Quantum bond vibrations in the dianion of biphenyl, C₁₂H₁₀²⁻

In a Su–Schrieffer–Heeger model without Coulomb terms, 14 π electrons in all, each of spin ½, move on 12 carbon atoms, bonded along 1–2–3–4–5–6–7–8–9–10–11–12–7, 1–6. The one-electron matrix h has −t on each of the 13 bonds, and each t is the coordinate of its own untruncated oscillator, with the potential (t − 1)²/κ and the quantum ω. In units of an unstrained bond's hopping, κ = 0.8 and ω = 0.2. Enclose the ground energy E, counted from the free oscillators' zero-point energy.

Bounds are rounded outwards (lower ones down, upper ones up), and both terms of a bond's energy are rounded so as to lower it. The tables' gaps come from the printed numbers.

At t = 1, det(x + h) = (x − 1)²(x + 1)²(x⁴ + x³ − 5x² − 3x + 4)(x⁴ − x³ − 5x² + 3x + 4). The occupied Hückel levels are −2.278, −1.891, −1.317, −1.000, −1.000, −0.705, 0.705, which before rounding give −14.974. A Lewis structure that doubles 1–6, 2–3, 4–5, 7–12, 8–9, at t = 1.8, gives E ≤ −5·2.8 = −14.

At any geometry the electrons' energy is at least −tr|X| + 2μ, with X = h − μ, and tr|X| ≤ tr(A + XA⁻¹X)/2 for every matrix A > 0. That is quadratic in the t's, so H lies above a set of softened harmonic oscillators. For μ = 0 and a diagonal A, each atom adds −A/2. A bond gains −ct², with c the mean of 1/A on its two atoms, and its ground energy is −c/(1 − κc) + (ω/2)(√(1 − κc) − 1).
A = 2.3, as in McClelland's bound, gives E ≥ −12·1.15 − 13(0.6667 + 0.0193) = −22.718. Better, take A = 2.2 on the ten atoms with two bonds and 2.6 on the two atoms with three bonds:
eight bonds of type 2–2: c = 5/11, 1 − κc = 7/11, energy −0.7143 − 0.0203
four bonds of type 2–3: c = 60/143, 1 − κc = 95/143, energy −0.6316 − 0.0185
one bond of type 3–3: c = 5/13, 1 − κc = 9/13, energy −0.5556 − 0.0168
So E ≥ −(10·2.2 + 2·2.6)/2 − 8·0.7346 − 4·0.6501 − 1·0.5724 = −22.6496.

From above, relaxing the bonds to t = 1 + κp, with p the bond order, moves the levels to −3.27, −2.79, −1.87, −1.62, −1.62, −0.82, 0.82, at an elastic cost of 3.705. From the unrounded levels, that determinant gives E ≤ −18.654, and mixing in states with one phonon and one electron–hole pair gives E ≤ −18.767 (30 ms). The unrounded levels' HOMO–LUMO gap goes from 0.295 to 0.805. The tables give upper minus lower bound relative to the upper bound's gain over Hückel, here 3.793. The choice A = |X|, with μ at the Fermi level, makes the inequality exact at one geometry. At the relaxed one its diagonal is 1.99, 2.08, 1.98, 2.08, 1.99, 2.29, 2.29, 1.99, 2.08, 1.98, 2.08, 1.99. The first two rows are worked above, and the last bound is a separate certificate with a full matrix A.
A | E ≥ | gap
a number | −22.718 | 104%
by number of bonds | −22.6496 | 102%
|X| with every t ≈ 1.46 | no bound: the oscillators are unstable | undefined
|X| at the relaxed geometry | no bound: the oscillators are unstable | undefined
optimized (10 ms) | −19.273 | 13%

The optimized A leaves frequencies of 0.42, 0.42, 0.47, 0.50, 0.54, 0.54, 0.55, 0.65, 0.65, 0.65, 0.71, 0.72, 0.77 times ω. Against the determinant it loses 0.619, 12% of that in the potential's minimum and 88% in zero-point energy, while the phonon admixture gains 0.113. Uncertified:
bonds | Hückel p | relaxed t | mean t in the lower bound
1–2, 4–5, 8–9, 11–12 | 0.76 | 1.62 | 1.55
1–6, 5–6, 7–8, 7–12 | 0.41 | 1.30 | 1.36
2–3, 3–4, 9–10, 10–11 | 0.55 | 1.44 | 1.45
6–7 | 0.62 | 1.53 | 1.43

one change | range of relaxed t | E ≥, relaxed A | E ≥, optimized A | E ≤ | gap
ω = 0.03 | as above | unstable | −18.763 | −18.674 | 2.4%
ω = 0.3 | as above | unstable | −19.532 | −18.812 | 19%
ω = 0.5 | as above | unstable | −19.999 | −18.891 | 28%
ω = 1 | as above | unstable | −20.993 | −19.041 | 48%
κ = 0.1 | 1.04 to 1.08 | −15.562 | −15.552 | −15.452 | 21%
κ = 0.2 | 1.08 to 1.15 | −16.132 | −16.106 | −15.928 | 19%
κ = 0.3 | 1.12 to 1.23 | −16.690 | −16.648 | −16.403 | 17%
κ = 1.2 | 1.44 to 1.94 | unstable | −21.338 | −20.654 | 12%
κ = 1.5 | 1.53 to 2.19 | unstable | −22.891 | −22.071 | 12%